A waveguide of width 5 with two bulges

x | 0 | 6 | 8 | 10 | 13 | 15 | 19
ceiling | 5 | 6 | 9 | 8 | 9 | 9 | 5
floor | 0 | 0 | 0 | 0 | 0 | 0 | 0

Two hard walls run straight between these heights, and level beyond them. Bound the eigenvalues λₙ of −∇² below the continuum.

Bounds are rounded outwards (lower ones down, upper ones up), and all levels with the potential V are rounded down. Gaps and percentages come from the printed numbers.

The continuum's edge is π²/25 = 0.3947842. A cross-section of width w costs at least V = π²/w², so the lowest level of −f″ + Vf is a lower bound. Trial states f(x) times the local transverse ground state instead see W = V + (π²(a² + ab + b²)/3 + (a − b)²/4)/w², where a and b are the floor's and ceiling's slopes. So every level of −f″ + Wf is an upper bound (Born–Huang).

x | w | a, b | Ww²
0 to 6 | 5 to 6 | 0, 1/6 | 109π²/108 + 1/144 = 9.968
6 to 8 | 6 to 9 | 0, 3/2 | 7π²/4 + 9/16 = 17.83
8 to 10 | 9 to 8 | 0, −1/2 | 13π²/12 + 1/16 = 10.75
10 to 13 | 8 to 9 | 0, 1/3 | 28π²/27 + 1/36 = 10.26
13 to 15 | 9 | 0, 0 | π² = 9.870
15 to 19 | 9 to 5 | 0, −1 | 4π²/3 + 1/4 = 13.41

At the energy edge − κ², the solution that decays on the left starts with f′/f = κ. By Sturm, a level lies lower exactly if f has a node or ends with f′/f < −κ. In unit steps, integrate with each step's least V at κ = 0.48, and with its largest W at κ = 0.43. The integration carries unrounded values.

to x | w there | least V | f′/f | largest W | f′/f
1 | 31/6 | 0.370 | 0.464 | 0.399 | 0.433
2 | 16/3 | 0.347 | 0.442 | 0.373 | 0.417
3 | 11/2 | 0.326 | 0.420 | 0.350 | 0.394
4 | 17/3 | 0.307 | 0.397 | 0.330 | 0.369
5 | 35/6 | 0.290 | 0.375 | 0.310 | 0.344
6 | 6 | 0.274 | 0.353 | 0.293 | 0.318
7 | 15/2 | 0.175 | 0.269 | 0.495 | 0.449
8 | 9 | 0.122 | 0.178 | 0.317 | 0.385
9 | 17/2 | 0.122 | 0.114 | 0.149 | 0.232
10 | 8 | 0.137 | 0.077 | 0.168 | 0.153
11 | 25/3 | 0.142 | 0.051 | 0.160 | 0.089
12 | 26/3 | 0.131 | 0.017 | 0.148 | 0.024
13 | 9 | 0.122 | −0.026 | 0.137 | −0.050
14 | 9 | 0.122 | −0.071 | 0.122 | −0.149
15 | 9 | 0.122 | −0.123 | 0.122 | −0.283
16 | 8 | 0.122 | −0.190 | 0.210 | −0.395
17 | 7 | 0.154 | −0.248 | 0.274 | −0.542
18 | 6 | 0.201 | −0.280 | 0.372 | −0.800
19 | 5 | 0.274 | −0.238 | 0.536 | −1.819

The first ends above −0.48 with no node, so no level is below 0.1643. The second ends below −0.43, so λ₁ ≤ 0.2099. These and finer steps give these levels, where with V only the first is a bound:

step | levels with V | with W
1 | 0.1668, 0.2684, 0.3781 | 0.2082, 0.3573
1/4 | 0.1732, 0.2803, 0.38572 | 0.1993, 0.3379
1/32 | 0.1753, 0.2841, 0.38772 | 0.1969, 0.3326

Cutting off a lead 1.5 widths down with a Robin wall of coefficient κ leaves a tail that costs at least its threshold minus κ². So λₙ is at least the smaller of that and the cut region's n-th level, which finite elements bound by Lehmann–Goerisch. The same functions, with tails that decay at the rate κ, give upper bounds. Binding is the edge minus the upper bound.

n | κ | lower | upper | binding/edge | gap/binding
1 | 0.4548 | 0.187879 | 0.187880 | 52.4% | 0.00048%
2 | 0.2908 | 0.310190 | 0.310192 | 21.4% | 0.0024%
3 | 0.05231 | 0.3920437 | 0.3920463 | 0.69% | 0.095%

Neumann cuts at x = 0 and 19 leave level 4 at or above 0.4853, so exactly three levels lie below the edge. Of the binding energies of the first three, in steps of 1/32, V gives 106%, 131% and 258%, and W gives 96%, 74% and nothing.